Ground-state bootstrap of two coupled Kerr oscillators with three-photon driving

Bosonic modes a and b have, with no cut-off on the number of quanta,
  H = a†²a² − a†a + 0.25(a†³ + a³) + b†²b² − b†b + 0.25(b†³ + b³) + (a†b†a + a†ab) + (a†b† + ab).
Bound its lowest eigenvalue E₀ on both sides.

Bounds, including derived ones, are rounded outwards (lower ones down, upper ones up). Widths and growth factors come from the printed numbers.

Means are taken in a ground state, averaged over complex conjugation, so they are real. The equations of motion are
  [a, H] = 2a†a² + 0.75a†² + b†a + ab − a + b†
  [b, H] = 2b†b² + a†a + 0.75b†² + a† − b
Stationarity, ⟨[O, H]⟩ = 0, gives
  O = a: 2⟨a†a²⟩ + 0.75⟨a²⟩ + ⟨ab⟩ + ⟨b†a⟩ − ⟨a⟩ + ⟨b⟩ = 0
  O = b: 2⟨b†b²⟩ + ⟨a†a⟩ + 0.75⟨b²⟩ + ⟨a⟩ − ⟨b⟩ = 0
  O = a²: 4⟨a†a³⟩ + 1.5⟨a†a²⟩ + 2⟨a²b⟩ + 2⟨b†a²⟩ + 2⟨b†a⟩ + 1.5⟨a⟩ = 0
  O = a†b: −2⟨a†b†a²⟩ + 2⟨b†²ab⟩ + ⟨a†a²⟩ − 0.75⟨a²b⟩ + 0.75⟨ab²⟩ − ⟨b†ab⟩ − ⟨b†²a⟩ + ⟨a²⟩ − ⟨b²⟩ = 0
  O = ab: 2⟨a†a²b⟩ + 2⟨b†ab²⟩ + ⟨a†a²⟩ + 0.75⟨b†a²⟩ + ⟨ab²⟩ + ⟨b†ab⟩ + 0.75⟨b†²a⟩ + ⟨a†a⟩ − 2⟨ab⟩ + ⟨b†b⟩ + ⟨a⟩ + 1 = 0
No operator lowers the ground energy, so ⟨O†[H, O]⟩ ≥ 0:
  O = a: −2⟨a†²a²⟩ − 0.75⟨a³⟩ − 2⟨a†ab⟩ + ⟨a†a⟩ − ⟨ab⟩ ≥ 0
  O = a†: 2⟨a†²a²⟩ + 0.75⟨a³⟩ + 2⟨a†ab⟩ + 3⟨a†a⟩ + ⟨ab⟩ + 2⟨b⟩ − 1 ≥ 0
  O = b: −2⟨b†²b²⟩ − ⟨a†ab⟩ − 0.75⟨b³⟩ − ⟨ab⟩ + ⟨b†b⟩ ≥ 0
  O = b†: 2⟨b†²b²⟩ + ⟨a†ab⟩ + 0.75⟨b³⟩ + ⟨ab⟩ + 3⟨b†b⟩ − 1 ≥ 0
  O = a†a: −2.25⟨a³⟩ − ⟨ab⟩ ≥ 0
  O = a†b: 2⟨a†²b†a²b⟩ − 2⟨a†b†²ab²⟩ − ⟨a†²a²b⟩ + 0.75⟨b†a³b⟩ − 0.75⟨a†ab³⟩ + 2⟨a†b†ab²⟩ − ⟨a†a²b⟩ + 4⟨a†b†ab⟩ + ⟨b†ab²⟩ − 2⟨b†²b²⟩ − 2⟨a†ab⟩ − 0.75⟨b³⟩ + 2⟨b†b²⟩ − 2⟨ab⟩ ≥ 0

By themselves, squares O†O with O above degree 2 add nothing, since their leading terms can't cancel. They count in the rows that impose both ⟨O†O⟩ ≥ 0 and ⟨O†[H, O]⟩ ≥ 0. The table has the least and greatest ⟨H⟩ that the constraints allow, for all O up to a degree, from exactly checked semidefinite duals. The width between them is relative to 2.01, the best upper bound's gain over the best coherent state, whose energy is about −7.788.

constraints | free moments | lower | upper | width | seconds
squares only | 37 | −10.53 | none | — | 0.05
both, degree 2 | 59 | −10.42 | −0.85 | 4.8 | 0.2
both, degree 3 | 136 | −9.811 | −2.61 | 3.6 | 2
both, degree 4 | 248 | −9.798797 | −9.69 | 0.054 | 38

A trial state with 30 oscillator states a mode gives E₀ ≤ −9.798780. With constraints left out at degree 3, each bound's distance from the opposite end of the best interval, [−9.798797, −9.798780], grows by the factor in brackets:

restriction | lower | upper
O above degree 2 only annihilates | −9.96 (×13) | −1.08 (×1.2)
O above degree 2 has at most one creation operator | −9.91 (×9.1) | −1.18 (×1.2)
no O above degree 2 mixes modes | −9.835 (×3.0) | −1.30 (×1.2)
⟨O†[H, O]⟩ ≥ 0 only to degree 2, stationarity kept | −9.848 (×4.0) | −1.25 (×1.2)
⟨O†O⟩ only to degree 2 | −10.11 (×25) | −1.41 (×1.2)

With ⟨H⟩ at most the trial state's energy, the constraints bound other means, beside uncertified values.

mean of | certified at degree 3 | an optimum with squares only
a†a | [3.063, 3.093] | 3.33
b†b | [2.5647, 2.5737] | 2.62
a†²a² | [7.31, 7.52] | 8.68
a† + a | [2.559, 2.612] | 2.39
a†² + a² | [0.38, 0.62] | −0.34
a†b + b†a | [−3.44, −3.33] | −2.95
a†b† + ab | [−4.889, −4.831] | −4.74
a†b†ab | [8.291, 8.376] | 9.08

The best coherent state, rounded to a = 1.1 + 1.3i and b = −1.5 + 0.2i, gives E₀ ≤ −7.776. The ratio ⟨a†²a²⟩/⟨a†a⟩² is in [0.764, 0.802], so the number distribution is narrower than Poisson's. The covariance of a†a and b†b is positive, in [0.33, 0.53].